Ground-state phase diagram of the Ising model on the two-sublattice honeycomb lattice

The infinite two-sublattice honeycomb lattice consists of the integer points (x, y) with x − y ≡ 1 (type A) or 2 (type B) mod 3, with metric R² = x² + xy + y². Each site has a spin σ = ±1, and H = Σ J σᵢσⱼ, counting each pair once, with couplings labelled by symmetry class.

class | R² | example | pairs per site
1 | 1 | (1,0) to (0,1), A–B | 3/2
2 | 3 | (1,0) to (0,2), A–A | 3/2
2′ | 3 | (2,0) to (0,1), B–B | 3/2
3 | 4 | (1,0) to (−1,0), A–B | 3/2

Bound the ground-state energy per site, E₀, for all real J₁, J₂, J₂′ and J₃.

With spatial averages C = ⟨σᵢσⱼ⟩, the energy per site is E = (3/2)J₁C₁ + (3/2)J₂C₂ + (3/2)J₂′C₂′ + (3/2)J₃C₃. An inequality that holds in every state of a small cluster can be averaged over all the cluster's symmetry images. That makes it a linear constraint on these moments in any configuration, periodic or not. Below, a, b, c, … are the values on a cluster's sites, in order, and brackets give the classes of their pairs.

On the triangle a (1,0), b (2,0), c (0,1) [ab, ac in class 1; bc in 2′], ⟨(b+c−a)²⟩ = 3 − 4C₁ + 2C₂′ ≥ 1, as the sum is odd, so L₁ = 1 − 2C₁ + C₂′ ≥ 0.
On the triangle a (1,0), b (0,1), c (0,2) [ab, bc in 1; ac in 2], (a−b+c)² ≥ 1 gives L₂ = 1 − 2C₁ + C₂ ≥ 0.
On (0,−1), (1,0), (0,1) [bc in 1; ab in 2; ac in 3], (a−b+c)² ≥ 1 gives L₃ = 1 − C₁ − C₂ + C₃ ≥ 0.
On (−1,0), (1,0), (0,1) [bc in 1; ac in 2′; ab in 3], (a+b−c)² ≥ 1 gives L₄ = 1 − C₁ − C₂′ + C₃ ≥ 0.
On (1,−1), (2,0), (0,1) [all pairs in class 2′], (a+b+c)² ≥ 1 gives L₅ = 1 + 3C₂′ ≥ 0.
On (1,0), (−1,1), (0,2) [all pairs in class 2], (a+b+c)² ≥ 1 gives L₆ = 1 + 3C₂ ≥ 0.
On the sites of L₃, (b+c−a)² ≥ 1 gives L₇ = 1 + C₁ − C₂ − C₃ ≥ 0.
On the sites of L₄, (b+c−a)² ≥ 1 gives L₈ = 1 + C₁ − C₂′ − C₃ ≥ 0.
On the sites of L₁, (a+b+c)² ≥ 1 gives L₉ = 1 + 2C₁ + C₂′ ≥ 0.
On the sites of L₂, (a+b+c)² ≥ 1 gives L₁₀ = 1 + 2C₁ + C₂ ≥ 0.
On a (1,0), b (2,0), c (0,1), d (0,2), e (1,2) [ab, ac, cd, de in 1; ad in 2; bc, be, ce in 2′; ae, bd in 3], ⟨(b+c+e−a−d)²⟩ = 5 − 8C₁ + 2C₂ + 6C₂′ − 4C₃ ≥ 1, so L₁₁ = 2 − 4C₁ + C₂ + 3C₂′ − 2C₃ ≥ 0.
On a (1,0), b (2,0), c (0,1), d (2,1), e (0,2) [ab, ac, bd, ce in 1; ad, ae, de in 2; bc in 2′; be, cd in 3], ⟨(a−b−c+d+e)²⟩ = 5 − 8C₁ + 6C₂ + 2C₂′ − 4C₃ ≥ 1, so L₁₂ = 2 − 4C₁ + 3C₂ + C₂′ − 2C₃ ≥ 0.
On the sites of L₁₁, ⟨(a+b+c+d+e)²⟩ = 5 + 8C₁ + 2C₂ + 6C₂′ + 4C₃ ≥ 1, so L₁₃ = 2 + 4C₁ + C₂ + 3C₂′ + 2C₃ ≥ 0.
On the sites of L₁₂, ⟨(a+b+c+d+e)²⟩ = 5 + 8C₁ + 6C₂ + 2C₂′ + 4C₃ ≥ 1, so L₁₄ = 2 + 4C₁ + 3C₂ + C₂′ + 2C₃ ≥ 0.

These enclose a polytope with 10 vertices. As E is linear, its least value at a vertex bounds E₀ from below.

vertex | k with Lₖ = 0 | C₁ | C₂ | C₂′ | C₃ | E
I | 1, 2, 3, 4, 7, 8, 11, 12 | 1 | 1 | 1 | 1 | (3J₁ + 3J₂ + 3J₂′ + 3J₃)/2
II | 3, 4, 7, 8, 9, 10, 13, 14 | −1 | 1 | 1 | −1 | (3J₂ + 3J₂′ − 3J₁ − 3J₃)/2
III | 1, 2, 3, 4, 5, 6, 13, 14 | 1/3 | −1/3 | −1/3 | −1 | (J₁ − J₂ − J₂′ − 3J₃)/2
IV | 5, 6, 7, 8, 9, 10, 11, 12 | −1/3 | −1/3 | −1/3 | 1 | (3J₃ − J₁ − J₂ − J₂′)/2
V | 1, 3, 5, 7, 11 | 1/3 | 1 | −1/3 | 1/3 | (J₁ + 3J₂ − J₂′ + J₃)/2
VI | 2, 4, 6, 8, 12 | 1/3 | −1/3 | 1 | 1/3 | (J₁ − J₂ + 3J₂′ + J₃)/2
VII | 3, 5, 7, 9, 13 | −1/3 | 1 | −1/3 | −1/3 | (3J₂ − J₁ − J₂′ − J₃)/2
VIII | 4, 6, 8, 10, 14 | −1/3 | −1/3 | 1 | −1/3 | (3J₂′ − J₁ − J₂ − J₃)/2
IX | 1, 2, 5, 6, 11, 12 | 1/3 | −1/3 | −1/3 | −1/3 | (J₁ − J₂ − J₂′ − J₃)/2
X | 5, 6, 9, 10, 13, 14 | −1/3 | −1/3 | −1/3 | 1/3 | (J₃ − J₁ − J₂ − J₂′)/2

Periodic structures realize these:
I: σ = +1 everywhere.
II: σ = −1 on type A and σ = +1 on type B.
III: σ = −1 only where x − y ≡ 1, 2 mod 6 (4-site cell).
IV: σ = −1 only where x + y ≡ 0 mod 2 (4-site cell).
V: σ = +1 only at (0,1), with periods (3,0), (0,3) (6-site √3×√3 cell).
VI: σ = +1 only at (1,0), with periods (3,0), (0,3) (6-site √3×√3 cell).
VII: σ = +1 only at (2,0), (0,1), with periods (3,0), (0,3) (6-site √3×√3 cell).
VIII: σ = −1 only at (1,0), (0,2), with periods (3,0), (0,3) (6-site √3×√3 cell).
IX: σ = −1 only where y ≡ 0, 1 mod 4 (8-site cell).
X: σ = −1 only where 4x − y ≡ 1, 2, 4, 11 mod 12 (8-site cell).

As all 10 are realized, the bound is always exact. A realized vertex is a ground state wherever no adjacent vertex (in brackets) is lower, for example:
VIII: 2J₂ ≥ J₁ + J₃ (II), J₁ ≥ 2J₂′ + J₃ (III), J₃ ≥ J₂′ (IV), J₁ + J₃ ≥ 0 (VI), J₃ ≥ 2J₂′ (X).
IX: J₁ + 2J₂ + 2J₂′ + 2J₃ ≥ 0 (I), J₃ ≤ 0 (III), 2J₃ ≥ J₁ (IV), 2J₂ + J₃ ≥ 0 (V), 2J₂′ + J₃ ≥ 0 (VI).
X: 2J₂ + 2J₂′ ≥ J₁ + 2J₃ (II), J₁ ≥ 2J₃ (III), J₃ ≥ 0 (IV), 2J₂ ≥ J₃ (VII), 2J₂′ ≥ J₃ (VIII).

The last table starts from the box in which each moment has its own range, and admits the Lₖ by cluster size. It counts the region's vertices and those that a structure realizes. The searches whose results were kept took 0.6 s.

inequalities | vertices | realized | relative volume
none | 16 | 2 | 13.5
up to 3 sites | 14 | 8 | 1.28
up to 5 sites | 10 | 10 | 1.00